Casimir bounds for spins 1 on a 10-site fragment of the face-centred cubic lattice

All 10 sites have spin s = 1. H = Σ J Sᵢ·Sⱼ over 19 bonds:
J = 3 on 2–4, 2–5, 3–4, 3–5, 3–8, 3–9, 7–8, 7–9
J = 1 on 1–2, 2–3, 3–7, 3–10, 4–8, 4–10, 5–9, 5–10, 6–7, 8–10, 9–10
Bound E₀, the lowest of its 59,049 energies, by splitting H into solvable pieces.

Bounds are rounded outwards (lower ones down, upper ones up). Gaps, the slack and its shares come from the printed numbers.

If H is a sum of pieces, E₀ is at least the sum of their lowest eigenvalues. S(A) sums the spins on the sites A, so S(A)² = Σ s(s+1) + 2Σ Sᵢ·Sⱼ. Two such spins of sizes a and b, coupled to c (written a ⊗ b → c), have S(A)·S(B) = [c(c+1) − a(a+1) − b(b+1)]/2. Images are under the 4 symmetries generated by (4 5)(8 9) and (1 6)(2 7)(4 8)(5 9).

Minimizing each bond, E₀ ≥ −11×1×(1 + 1) − 8×3×1×(1 + 1) = −70. That would need S₃·S(2,4,5,7,8,9,10) = −7×2 = −14, below its minimum −8.

A star is a site with some of its neighbours. A linear program shares the couplings among stars:
  S₃·S(2,4,5,7,8,9,10) ≥ −1×(7 + 1) = −8
  1.5 S₃·S(4,5,8,9) ≥ −1.5×1×(4 + 1) = −7.5
  0.5 S₄·S(2,3,8,10) ≥ −0.5×1×(4 + 1) = −2.5; likewise S₅·S(2,3,9,10), S₈·S(3,4,7,10) and S₉·S(3,5,7,10)
  0.5 S₁₀·S(4,5,8,9) ≥ −0.5×1×(4 + 1) = −2.5
  S₂·S(1,4,5) ≥ −1×(3 + 1) = −4; likewise S₇·S(6,8,9)
  1.5 S₂·S(4,5) ≥ −1.5×1×(2 + 1) = −4.5; likewise S₇·S(8,9)
Pairs in several pieces get their full J: 1.5 + 1 + 0.5 = 3 on 2–4, 3–4; 2×0.5 = 1 on 4–8, 4–10 (and pairs equivalent by symmetry). So E₀ ≥ −8 − 7.5 − 4×2.5 − 2.5 − 2×4 − 2×4.5 = −45. No weights do better: ⟨Sᵢ·Sⱼ⟩ = −1 on 1–2, 2–3, 3–7, 3–10, 4–8, 5–9, 6–7; −1.5 on 2–4, 2–5, 7–8, 7–9; −1.25 on 3–4, 3–5, 3–8, 3–9, 4–10, 5–10, 8–10, 9–10 obeys all such inequalities at this energy. But it makes S(3,4,8,10)² = 8 + 2×(−4×1.25 − 2×1) = −6, below its minimum 0.

Adding triangles and tetrahedra:
  1.5 S₃·S(4,5,8,9) ≥ −1.5×1×(4 + 1) = −7.5
  S₂·S(1,4,5) ≥ −1×(3 + 1) = −4; likewise S₇·S(6,8,9)
  0.5 S(3,4,8,10)² ≥ 0; likewise S(3,5,9,10)²
  1.5 S₂·S(4,5) ≥ −1.5×1×(2 + 1) = −4.5; likewise S₇·S(8,9)
  0.25 S(2,3,4)² ≥ 0; likewise S(2,3,5)², S(3,7,8)² and S(3,7,9)²
  −S₃·S₁₀ ≥ −1×1 = −1
Pairs in several pieces get their full J: 2×0.5 = 1 on 2–3; 1.5 + 1 + 0.5 = 3 on 2–4, 3–4; 2×1 − 1 = 1 on 3–10 (and pairs equivalent by symmetry). Subtract the squares' s(s+1) terms, 7×2 = 14. So E₀ ≥ −7.5 − 2×4 − 2×4.5 − 1 − 14 = −39.5. Bicliques such as S(3,10)·S(4,5,8,9) gain nothing.

S(A)², S(B)² and S(A)·S(B) commute, so mixed pieces are solvable too, bonded or not:
  −(2/23) S₂·S(3,7,8,9,10) + (1/23) S(3,7,8,9,10)² is least at 1 ⊗ 1 → 2: −(2/23)×1 + (1/23)×2 = 0 [2 images]
  (8/23) S₃·S(2,4,5,8,9) + (1/23) S(2,4,5,8,9)² is least at 1 ⊗ 4 → 3: (8/23)×(−5) + (1/23)×20 = −20/23 [2 images]
  (40/23) S₃·S(4,5,8,9,10) + (5/23) S(4,5,8,9,10)² is least at 1 ⊗ 4 → 3: (40/23)×(−5) + (5/23)×20 = −100/23
  (11/23) S(3,10)·S(2,4,5) − (5/46) S(3,10)² + (33/92) S(2,4,5)² is least at 2 ⊗ 2 → 0: (11/23)×(−6) − (5/46)×6 + (33/92)×6 = −63/46 [2 images]
  S₂·S(1,4,5) ≥ −1×(3 + 1) = −4; likewise S₇·S(6,8,9)
  −(14/23) S(4,8)·S(5,9) + (9/46) S(4,8)² + (9/46) S(5,9)² is least at 2 ⊗ 2 → 4: −(14/23)×4 + (9/46)×6 + (9/46)×6 = −2/23
  −(11/23) S₁₀·S(2,3,7) + (2/23) S(2,3,7)² is least at 1 ⊗ 2 → 3: −(11/23)×2 + (2/23)×6 = −10/23
  (51/46) S₂·S(4,5) − (37/92) S(4,5)² is least at 1 ⊗ 2 → 1: (51/46)×(−3) − (37/92)×6 = −132/23 [2 images]
Pairs in several pieces get their full J: 11/23 + 8/23 + 4/23 + 2/23 − 2/23 = 1 on 2–3; 51/46 + 1 + 33/46 + 2×2/23 = 3 on 2–4; 4/23 − 2×2/23 = 0 on 2–7; 2/23 − 2/23 = 0 on 2–8; 11/23 + 2/23 − 2/23 − 11/23 = 0 on 2–10; 40/23 + 11/23 + 2×8/23 + 2/23 = 3 on 3–4; 40/23 + 2×2/23 − 2×5/23 − 11/23 = 1 on 3–10; 33/46 + 10/23 + 3×2/23 − 14/23 − 37/46 = 0 on 4–5; 10/23 + 9/23 + 2×2/23 = 1 on 4–8; 10/23 + 2×2/23 − 14/23 = 0 on 4–9; 11/23 + 10/23 + 2/23 = 1 on 4–10 (and pairs equivalent by symmetry). Subtract the squares' s(s+1) terms, (143/46)×2 = 143/23. So E₀ ≥ −2×20/23 − 100/23 − 2×63/46 − 2×4 − 2/23 − 10/23 − 2×132/23 − 143/23 = −806/23.

Any state's mean energy bounds E₀ from above. A collinear state with 2, 3, 7, 10 down frustrates 2–3, 3–7, 3–10, 4–8, 5–9 and gives −8×3 − 6×1 + 5×1 = −25. In a coupled state Sᵢ acts as gᵢS(A) (projection theorem), with g = 1 at first. Joining A to B adds the energy K times the product S(A)·S(B), where K = Σ J gᵢgⱼ over the bonds between them:
  Align S(3,10) to 2: g = 1/2, inner bonds 1×1 = 1.
  Align S(4,5) to 2: g = 1/2.
  Align S(8,9) to 2: g = 1/2.
  S₁ with S₆, 1 ⊗ 1 → 0: product (0 − 2 − 2)/2 = −2, K = 0, energy 0.
  S₇ with S(8,9), 1 ⊗ 2 → 1: product (2 − 2 − 6)/2 = −3, K = 2×3×(1/2) = 3, energy −9; g scales by (2 − 3)/2 = −1/2 and 3/2.
  S₂ with S(4,5), 1 ⊗ 2 → 1: product (2 − 2 − 6)/2 = −3, K = 2×3×(1/2) = 3, energy −9; g scales by (2 − 3)/2 = −1/2 and 3/2.
  S(2,4,5) with S(3,10), 1 ⊗ 2 → 1: product (2 − 2 − 6)/2 = −3, K = 1×(−1/2)×(1/2) + 2×3×(1/2)×(3/4) + 2×1×(1/2)×(3/4) = 2.75, energy −8.25; g scales by (2 − 3)/2 = −1/2 and 3/2.
  S(2,3,4,5,10) with S(7,8,9), 1 ⊗ 1 → 0: product (0 − 2 − 2)/2 = −2, K = 1×(−1/2)×(3/4) + 2×3×(3/4)×(3/4) + 2×1×(−3/8)×(3/4) + 2×1×(3/4)×(3/4) = 3.5625, energy −7.125.
So E₀ ≤ 1 − 2×9 − 8.25 − 7.125 = −32.375, with S = 0.

method | certified E₀ | relative gap to −33.639
19 bonds | ≥ −70.000 | 108%
+ 212 stars | ≥ −45.000 | 34%
+ 14 triangles and tetrahedra | ≥ −39.500 | 17%
+ 35 bicliques | ≥ −39.500 | 17%
13 pieces as above | ≥ −35.044 | 4.2%
best mixed pieces found (0.4 s) | ≥ −35.001 | 4.0%
SDP, ⟨O†O⟩ ≥ 0 for O linear in the spins (18 moments, <0.1 s) | ≥ −50.001 | 49%
SDP, O quadratic (336 moments, 0.2 s) | ≥ −33.806 | 0.50%
collinear | ≤ −25.000 | 26%
coupled | ≤ −32.375 | 3.8%
matrix-product state (71 multiplets kept, S = 2, 0.9 s) | ≤ −33.639 | 0

Uncertified ⟨Sᵢ·Sⱼ⟩, averaged over images, in the matrix-product state (coupled state in brackets): −0.930 (0.000) on 1–2, 0.839 (0.750) on 2–3, −1.427 (−1.500) on 2–4, −1.185 (−1.125) on 3–4, 0.979 (1.000) on 3–10, 0.758 (0.563) on 4–8, −1.151 (−1.125) on 4–10. The last split's slack, −33.639 + 35.044 = 1.405, divides among its pieces by how far their means in that state (from unrounded correlations) exceed their minima:
piece | mean | minimum | share with images
S₂·S(1,4,5) | −3.784 | −4 | 31%
(51/46) S₂·S(4,5) − (37/92) S(4,5)² | −5.577 | −132/23 | 23%
(11/23) S(3,10)·S(2,4,5) − (5/46) S(3,10)² + (33/92) S(2,4,5)² | −1.25 | −63/46 | 17%
(40/23) S₃·S(4,5,8,9,10) + (5/23) S(4,5,8,9,10)² | −4.18 | −100/23 | 12%
−(14/23) S(4,8)·S(5,9) + (9/46) S(4,8)² + (9/46) S(5,9)² | 0.016 | −2/23 | 7%
(8/23) S₃·S(2,4,5,8,9) + (1/23) S(2,4,5,8,9)² | −0.841 | −20/23 | 4%
−(11/23) S₁₀·S(2,3,7) + (2/23) S(2,3,7)² | −0.388 | −10/23 | 3%
−(2/23) S₂·S(3,7,8,9,10) + (1/23) S(3,7,8,9,10)² | 0.016 | 0 | 2%
Rounding makes the shares total 99%.